Free energy of the spin-½ compass–Heisenberg model on the square lattice with axial second neighbours at T = 10

The infinite square lattice with axial second neighbours has a site at each integer (x,y). Sites that differ by (1,0) share a bond of type 1, that differ by (0,1) share a bond of type 2, and those that differ by (2,0) share a bond of type 3. Each site has Pauli matrices X, Y, Z, and H is the sum of −2 XᵢXⱼ + YᵢYⱼ + ZᵢZⱼ over bonds of type 1, XᵢXⱼ − 2 YᵢYⱼ + ZᵢZⱼ over bonds of type 2 and XᵢXⱼ + YᵢYⱼ − 2 ZᵢZⱼ over bonds of type 3. Bound f = −T ln tr e^(−H/T) per site.

Bounds are rounded outwards (lower ones down, upper ones up). Gaps and their scale Δ come from the printed numbers, and Δ is rounded up.

Cover the lattice with copies of a tile of N sites. The product of their Gibbs states gives Nf ≤ −T ln tr e^(−H_tile/T) + ⟨cut bonds⟩ (Gibbs–Bogoliubov). For a lower bound, put bonds related by H's symmetries in one class, and divide each coupling in the tile by the share of its class that the tiles keep. H is then the mean of that tiling's symmetric images, and as f is concave in H, Nf is at least the scaled tile's free energy.

The tile 1 = (0,0), 2 = (0,1), repeated by (1,0) and (0,2), has these levels.
even number of ↓: on ↑↑, ↓↓, [1, 3; 3, 1] gives −2, 4
odd number of ↓: on ↑↓, ↓↑, [−1, −1; −1, −1] gives −2, 0
The trace is 2e^(1/5) + 1 + e^(−2/5) ≈ 4.11313, and the cut bonds average zero, so f ≤ −7.0709. It lacks a class of bond, and so gives no lower bound.

The tile 1 = (−1,0), 2 = (0,0), 3 = (1,0), repeated by (3,0) and (0,1), has these levels.
even number of ↓: on ↑↑↑, ↑↓↓, ↓↑↓, ↓↓↑, [0, −3, 0, −3; −3, 2, −1, 2; 0, −1, −4, −1; −3, 2, −1, 2] gives −4.453, −2.370, 0, 6.823
odd number of ↓: on ↑↑↓, ↑↓↑, ↓↑↑, ↓↓↓, [2, −1, 2, −3; −1, −4, −1, 0; 2, −1, 2, −3; −3, 0, −3, 0] gives −4.453, −2.370, 0, 6.823
With them unrounded, the trace is 2e^(0.445336) + 2e^(0.23696) + 2 + 2e^(−0.68229) ≈ 8.6677, so f ≤ −7.1986.

The tile 1 = (−2,0), 2 = (−1,0), 3 = (0,0), 4 = (1,0), repeated by (4,0) and (0,1), has these levels.
even number of ↓: the characteristic polynomial has the factor E⁴ − 108E² − 368E + 144, and the levels are −7.516, −1 − √37, −4.597, 1 − √13, 0.354, 1 + √13, −1 + √37, 11.758
odd number of ↓: 2 − 2√10, −4 (×2), −2, 0 (×2), 6, 2 + 2√10
With them unrounded, the trace is e^(0.75) + e^(0.71) + e^(0.46) + e^(0.43) + 2e^(2/5) + … ≈ 18.268, so f ≤ −7.2628.

These are the bounds from the most compact tiles found, with times that leave out that search.
N | bonds kept | f ≥ | f ≤ | time
2 | 1 of 6 | – | −7.0709 | <0.01 s
3 | 3 of 9 | – | −7.1986 | <0.01 s
4 | 5 of 12 | – | −7.2628 | <0.01 s
5 | 7 of 15 | – | −7.3012 | <0.01 s
6 | 9 of 18 | −8.4334 | −7.3345 | 0.01 s
7 | 11 of 21 | −8.3598 | −7.3508 | 0.02 s
8 | 14 of 24 | −8.2266 | −7.3978 | 0.03 s
9 | 16 of 27 | −8.2220 | −7.4034 | 0.1 s
10 | 19 of 30 | −8.1427 | −7.4358 | 0.4 s

Now order the sites by y, then x. Give each a shield, a few earlier sites, and let h be its bonds to earlier sites. By strong subadditivity, f is at least the mean over sites of ⟨h⟩ − T[S(site and shield) − S(shield)]. Each term alone is at least −T ln λmax(R), where R is e^(−h/T) traced over the site.
(0,0) has the earlier neighbours (−1,0), (−2,0), (0,−1), and R has eigenvalues 2.074 (×4), 2.270 (×4). Its shield then grows by (2,−1), (1,−1), (3,−1).
So −10 ln(2.270) gives f ≥ −8.20. The Markov entropy decomposition instead minimizes that mean over density matrices that agree wherever their images under H's symmetries overlap, with shields grown to k sites. Its gap to the best tiling's f ≤ −7.4358 is given relative to Δ = 0.815, the most that the best lower bound lets f lie below −T ln 2.
k | unknown averages | f ≥ | gap/Δ | time
3 | 36 | −7.9210 | 60% | 0.04 s
4 | 120 | −7.8633 | 52% | 0.1 s
5 | 291 | −7.7579 | 40% | 0.8 s
6 | 1593 | −7.7459 | 38% | 110 s

These are some uncertified averages in the density matrices that attain those bounds.
average | k = 3 | k = 4 | k = 6
⟨XX⟩ on (0,0), (1,0) | 0.157 | 0.155 | 0.144
⟨YY⟩ on (0,0), (1,0) | −0.083 | −0.124 | −0.062
⟨ZZ⟩ on (0,0), (1,0) | −0.143 | −0.133 | −0.127
⟨XX⟩ on (0,0), (0,1) | −0.118 | −0.141 | −0.080
⟨YY⟩ on (0,0), (0,1) | 0.185 | 0.188 | 0.181
⟨ZZ⟩ on (0,0), (0,1) | −0.188 | −0.126 | −0.100
⟨XX⟩ on (0,0), (2,0) | −0.038 | −0.038 | −0.047
⟨YY⟩ on (0,0), (2,0) | −0.126 | −0.065 | −0.077
⟨ZZ⟩ on (0,0), (2,0) | 0.223 | 0.213 | 0.205

For comparison, the high-temperature series −T ln 2 − 9T⁻¹ + 9T⁻² + (75/2)T⁻³ is no bound. It is set beside the bounds on f here.
T | k = 4 ≥ | tiles ≤ | series
40 | −27.984 | −27.864 | −27.945
20 | −14.361 | −14.132 | −14.286
10 | −7.864 | −7.435 | −7.704
5 | −5.100 | −4.340 | −4.606
5/2 | −4.263 | −3.086 | −1.493